Handy–Bessis bounds for the potential −2/r + r² + 0.5r⁶ (five dimensions, ℓ = 0)

A particle in five dimensions has H = p² + V(r), with V = −2/r + r² + 0.5r⁶ and ħ = 2m = 1. Its angular momentum is ℓ = 0. Bound the lowest level of this sector, E₀.

Bounds, including derived ones, are rounded outwards (lower ones down, upper ones up). Widths come from the printed numbers.

The reduced radial function u obeys −u″ + Uu = Eu, with U = 2r⁻² − 2r⁻¹ + r² + 0.5r⁶, and vanishes at the origin like r². The lowest state has no node, so μₜ = ∫rᵗ Gu dr, with G = r², are the moments of a positive measure. For a test function Gh, (H − E)Gh = GR with
  R = −h″ − 4r⁻¹h′ + (0.5r⁶ + r² − 2r⁻¹ − E)h.
At E = E₀, ∫GRu dr = 0. Taking h = rᵗ gives
  0.5μₜ₊₆ + μₜ₊₂ − Eμₜ − 2μₜ₋₁ − t(t + 3)μₜ₋₂ = 0
With μ₀ = 1, in terms of E, μ₁, μ₋₁, μ₂, μ₃, μ₄ and μ₅,
  μ₆ = 2E + 4μ₋₁ − 2μ₂
  μ₇ = 4 + 2Eμ₁ + 8μ₋₁ − 2μ₃
  μ₈ = 20 + 4μ₁ + 2Eμ₂ − 2μ₄
  μ₉ = 36μ₁ + 4μ₂ + 2Eμ₃ − 2μ₅

Their Hankel matrix must be positive, also when weighted by r⁻¹. For instance,
  μ₄μ₆ − μ₅² = 2Eμ₄ − 2μ₂μ₄ + 4μ₄μ₋₁ − μ₅² ≥ 0
  μ₅μ₇ − μ₆² = −4E² + 8Eμ₂ + 4μ₅ − 16Eμ₋₁ + 2Eμ₁μ₅ − 4μ₂² + 16μ₂μ₋₁ − 2μ₃μ₅ + 8μ₅μ₋₁ − 16μ₋₁² ≥ 0
Where that fails, some h has R > 0, which the integral above forbids at E₀. At E = 4.7,
  h = r² − 4r + 4.1
  h′ = 2r − 4
  h″ = 2
  R = 0.5r⁸ − 2r⁷ + 2.05r⁶ + r⁴ − 4r³ − 0.6r² + 16.8r − 21.27 + 7.8r⁻¹
R is positive for r > 0, with minimum 0.085 at r ≈ 0.837. As h > 0 too, the local energy E + R/h exceeds E, and E₀ > 4.7 (Barta).
At E = 6.4,
  h = r⁴ − 5.1r³ + 7r² + 1.6r − 6.34
  h′ = 4r³ − 15.3r² + 14r + 1.6
  h″ = 12r² − 30.6r + 14
  R = 0.5r¹⁰ − 2.55r⁹ + 3.5r⁸ + 0.8r⁷ − 2.17r⁶ − 5.1r⁵ + 0.6r⁴ + 32.24r³ − 68.94r² + 67.56r − 32.624 + 6.28r⁻¹
R is positive for r > 0, with minimum 0.047 at r ≈ 1.19. Here h changes sign at r ≈ 1.85. Kept only where h < 0, so that hR < 0, the test function is a trial state of energy below E, so E₀ < 6.4.
The table has the best bounds found as more moments are used, each with an exactly checked h. Diagonalization guides the search for E. The interval's width is relative to the first excitation energy in this sector, E₁ − E₀ ≈ 10.9.

moments up to | matrix size | E₀ | width | seconds
r⁶ | 4 | none | — | 0.01
r⁸ | 5 | ≥ 5.1 | — | 0.03
r¹⁰ | 6 | [5.1, 6.30] | 0.11 | 0.03
r¹² | 7 | [6.013, 6.24] | 0.021 | 0.04
r¹⁴ | 8 | [6.015, 6.060] | 0.0041 | 0.05
r¹⁶ | 9 | [6.0446, 6.055] | 9.5×10⁻⁴ | 0.05
r²⁰ | 11 | [6.04789, 6.04837] | 4.4×10⁻⁵ | 0.09
r²⁴ | 13 | [6.048125, 6.048148] | 2.1×10⁻⁶ | 0.1
r²⁸ | 15 | [6.0481402, 6.0481413] | 1.0×10⁻⁷ | 0.2

With moments up to r¹⁰: without the matrix weighted by r⁻¹, only E₀ ≥ 3.2 is found. Any positive factor may multiply both the measure and the test function, which changes the recursion. With moments up to r¹⁰, and factors scaled to the diagonalized state's size:

factor | E₀ | width
exp(−r) | [5.5, 6.9] | 0.13
exp(−3r) | [5.1, 7.1] | 0.18
exp(−7r) | [4.1, 13.6] | 0.87
exp(−0.5r²) | [5.94, 6.46] | 0.048
exp(−r²) | [5.80, 6.20] | 0.037
exp(−3r²) | [−14.9, 9.6] | 2.2

With the factor exp(−r²),
  R = −h″ + (4r − 4r⁻¹)h′ + (0.5r⁶ − 3r² + 10 − 2r⁻¹ − E)h
  0.5μₜ₊₆ − 3μₜ₊₂ + [2(2t + 5) − E]μₜ − 2μₜ₋₁ − t(t + 3)μₜ₋₂ = 0
At E = 5.7,
  h = r⁴ − 6r³ + 11r² − 9r + 10
  h′ = 4r³ − 18r² + 22r − 9
  h″ = 12r² − 36r + 22
  R = 0.5r¹⁰ − 3r⁹ + 5.5r⁸ − 4.5r⁷ + 2r⁶ + 18r⁵ − 12.7r⁴ − 72.8r³ + 89.3r² + 11.3r − 49 + 16r⁻¹
R is positive for r > 0, with minimum 0.22 at r ≈ 1.17. Also h > 0, so E₀ > 5.7.
At E = 6.26,
  h = r⁴ + 40r³ − 83r² + 70r − 147
  h′ = 4r³ + 120r² − 166r + 70
  h″ = 12r² + 240r − 166
  R = 0.5r¹⁰ + 20r⁹ − 41.5r⁸ + 35r⁷ − 76.5r⁶ − 120r⁵ + 268.74r⁴ + 417.6r³ − 641.42r² − 12.2r + 140.22 + 14r⁻¹
R is positive for r > 0, with minimum 1.3 at r ≈ 0.899. Here h changes sign at r ≈ 2.01, so E₀ < 6.26.

moments up to | E₀ with this factor | width | seconds
r⁶ | none | — | 0.01
r⁸ | [4.8, 6.9] | 0.19 | 0.02
r¹⁰ | [5.80, 6.20] | 0.037 | 0.03
r¹² | [6.034, 6.12] | 0.0079 | 0.04
r¹⁴ | [6.034, 6.0516] | 0.0016 | 0.04
r¹⁶ | [6.0467, 6.0498] | 2.8×10⁻⁴ | 0.06
r²⁰ | [6.04803, 6.048161] | 1.2×10⁻⁵ | 0.09
r²⁴ | [6.0481385, 6.0481427] | 3.9×10⁻⁷ | 0.1
r²⁸ | [6.0481410, 6.0481412] | 1.8×10⁻⁸ | 0.2

E₀ is concave in the coefficient of r⁻¹ in V, with slope ⟨r⁻¹⟩. The same method gives E₀ ≥ 5.352945 at −2.6 and E₀ ≥ 6.731663 at −1.4. The chords to E₀ ≤ 6.0481412 at −2 put ⟨r⁻¹⟩ in [1.139, 1.159], and diagonalization gives 1.149.

Let E* be the lowest level for ℓ = 1. With test functions r³ exp(−r²) h,
  R = −h″ + (4r − 6r⁻¹)h′ + (0.5r⁶ − 3r² + 14 − 2r⁻¹ − E)h
  0.5μₜ₊₆ − 3μₜ₊₂ + [2(2t + 7) − E]μₜ − 2μₜ₋₁ − t(t + 5)μₜ₋₂ = 0
  μ₆ = −28 + 2E + 4μ₋₁ + 6μ₂
  μ₇ = 4 − 36μ₁ + 2Eμ₁ + 12μ₋₁ + 6μ₃
  μ₈ = 28 + 4μ₁ − 44μ₂ + 2Eμ₂ + 6μ₄
At E = 10.6,
  h = r⁴ − 5.3r³ + 9r² − 6.98r + 5.23
  h′ = 4r³ − 15.9r² + 18r − 6.98
  h″ = 12r² − 31.8r + 18
  R = 0.5r¹⁰ − 2.65r⁹ + 4.5r⁸ − 3.49r⁷ − 0.385r⁶ + 15.9r⁵ − 7.6r⁴ − 62.68r³ + 61.51r² + 57.548r − 94.258 + 31.42r⁻¹
R is positive for r > 0, with minimum 0.022 at r ≈ 1.34. Also h > 0, so E* > 10.6.
At E = 11.5,
  h = r² − 1.5r − 1.1
  h′ = 2r − 1.5
  h″ = 2
  R = 0.5r⁸ − 0.75r⁷ − 0.55r⁶ − 3r⁴ + 4.5r³ + 13.8r² − 11.75r − 13.75 + 11.2r⁻¹
R is positive for r > 0, with minimum 0.15 at r ≈ 0.939. Here h changes sign at r ≈ 2.04, so E* < 11.5.
Moments up to r²⁸ put E* in [10.8079997, 10.8080000], and E* − E₀ in [4.7598585, 4.7598590].